Ground-state bootstrap of a Kerr oscillator and one linear mode with one-photon driving

Bosonic modes a and b have, with no cut-off on the number of quanta,
  H = a†²a² + 2a†a + b†b + (b† + b) − 0.25(a†²b + b†a²).
Bound its lowest eigenvalue E₀ on both sides.

Bounds, including derived ones, are rounded outwards (lower ones down, upper ones up). Widths and growth factors come from the printed numbers, and keep two significant digits.

Means are taken in a ground state, averaged over a → −a and complex conjugation, so they are real. The equations of motion are
  [a, H] = 2a†a² − 0.5a†b + 2a
  [b, H] = −0.25a² + b + 1
Stationarity, ⟨[O, H]⟩ = 0, gives
  O = b: −0.25⟨a²⟩ + ⟨b⟩ + 1 = 0
  O = a²: 4⟨a†a³⟩ − ⟨a†ab⟩ + 6⟨a²⟩ − 0.5⟨b⟩ = 0
  O = b²: −0.5⟨a²b⟩ + 2⟨b²⟩ + 2⟨b⟩ = 0
  O = b†a²: 4⟨a†b†a³⟩ + 0.25⟨a†²a²⟩ − ⟨a†b†ab⟩ + 5⟨b†a²⟩ − ⟨a²⟩ − 0.5⟨b†b⟩ = 0
No operator lowers the ground energy, so ⟨O†[H, O]⟩ ≥ 0:
  O = a: −2⟨a†²a²⟩ + 0.5⟨b†a²⟩ − 2⟨a†a⟩ ≥ 0
  O = a†: 2⟨a†²a²⟩ − 0.5⟨b†a²⟩ + 6⟨a†a⟩ + 2 ≥ 0
  O = b: 0.25⟨b†a²⟩ − ⟨b†b⟩ − ⟨b⟩ ≥ 0
  O = b†: −0.25⟨b†a²⟩ + ⟨b†b⟩ + ⟨b⟩ + 1 ≥ 0
  O = a†a: ⟨b†a²⟩ ≥ 0
  O = a†b: 2⟨a†²b†a²b⟩ + 0.25⟨a†b†a³⟩ − 0.5⟨b†²a²b⟩ + 5⟨a†b†ab⟩ + 0.25⟨b†a²⟩ − ⟨a†ab⟩ + ⟨b†b⟩ − ⟨b⟩ ≥ 0

For a short certificate, H equals −1.0218 + Σ v†Gv, where the positive pivots of G's Gaussian elimination show that it is a sum of squares:
  v = (a², b, 1), G = [1, −0.25, −0.169; −0.25, 1, 1; −0.169, 1, 1.0073], pivots ≈ 1.0, 0.94, 3.0×10⁻⁴
    v†Gv = a†²a² − 0.25(a†²b + b†a²) − 0.169(a†² + a²) + b†b + (b† + b) + 1.0073
  v = (a, a†), G = [1.9855, 0.169; 0.169, 0.0145], pivots ≈ 2.0, 1.2×10⁻⁴
    v†Gv = 0.169(a†² + a²) + 2a†a + 0.0145
So E₀ ≥ −1.0218.

By themselves, squares O†O with O above weight 2 add nothing, since their leading terms can't cancel. They count in the rows that impose both ⟨O†O⟩ ≥ 0 and ⟨O†[H, O]⟩ ≥ 0. The weights are 1 for a and 2 for b. The table has the least and greatest ⟨H⟩ that the constraints allow, for all O up to a weight, from exactly checked semidefinite duals. The width between them is relative to 0.0213, the best upper bound's gain over the best coherent state, whose energy is about −1.

constraints | free moments | lower | upper | width | seconds
squares only | 11 | −1.021383 | none | — | 0.02
both, weight 2 | 10 | −1.021383 | −1.02116 | 0.010 | 0.04
both, weight 3 | 25 | −1.021339885 | −1.0213324 | 3.5×10⁻⁴ | 0.2
both, weight 4 | 40 | −1.0213398503 | −1.0213398502 | 4.7×10⁻⁹ | 0.4

A trial state with 30 oscillator states a mode gives E₀ ≤ −1.0213398502. With constraints left out at weight 3, each bound's distance from the opposite end of the best interval, [−1.0213398503, −1.0213398502], grows by the factor in brackets:

restriction | lower | upper
O above weight 2 only annihilates | −1.021367 (×780) | −1.02118 (×21)
O above weight 2 has at most one creation operator | −1.02134066 (×23) | −1.02118 (×21)
no O above weight 2 mixes modes | −1.021383 (×1200) | −1.02116 (×24)
⟨O†[H, O]⟩ ≥ 0 only to weight 2, stationarity kept | −1.021339885 (×1.0) | −1.02118 (×21)
⟨O†O⟩ only to weight 2 | −1.021383 (×1200) | −1.021251 (×12)

With ⟨H⟩ at most the trial state's energy, the constraints bound other means, beside uncertified values.

mean of | certified at weight 3 | an optimum with squares only
a†a | [0.007288, 0.007291] | 0.0073
b†b | [1.04326, 1.04327] | 1.04
a†²a² | [0.007345, 0.007348] | 0.0074
a†² + a² | [−0.17124, −0.17122] | −0.17

The best coherent state, rounded to a = 0 and b = −1, gives E₀ ≤ −1.0000. The variance of a + a† is in [0.8433, 0.8434], below the vacuum's 1.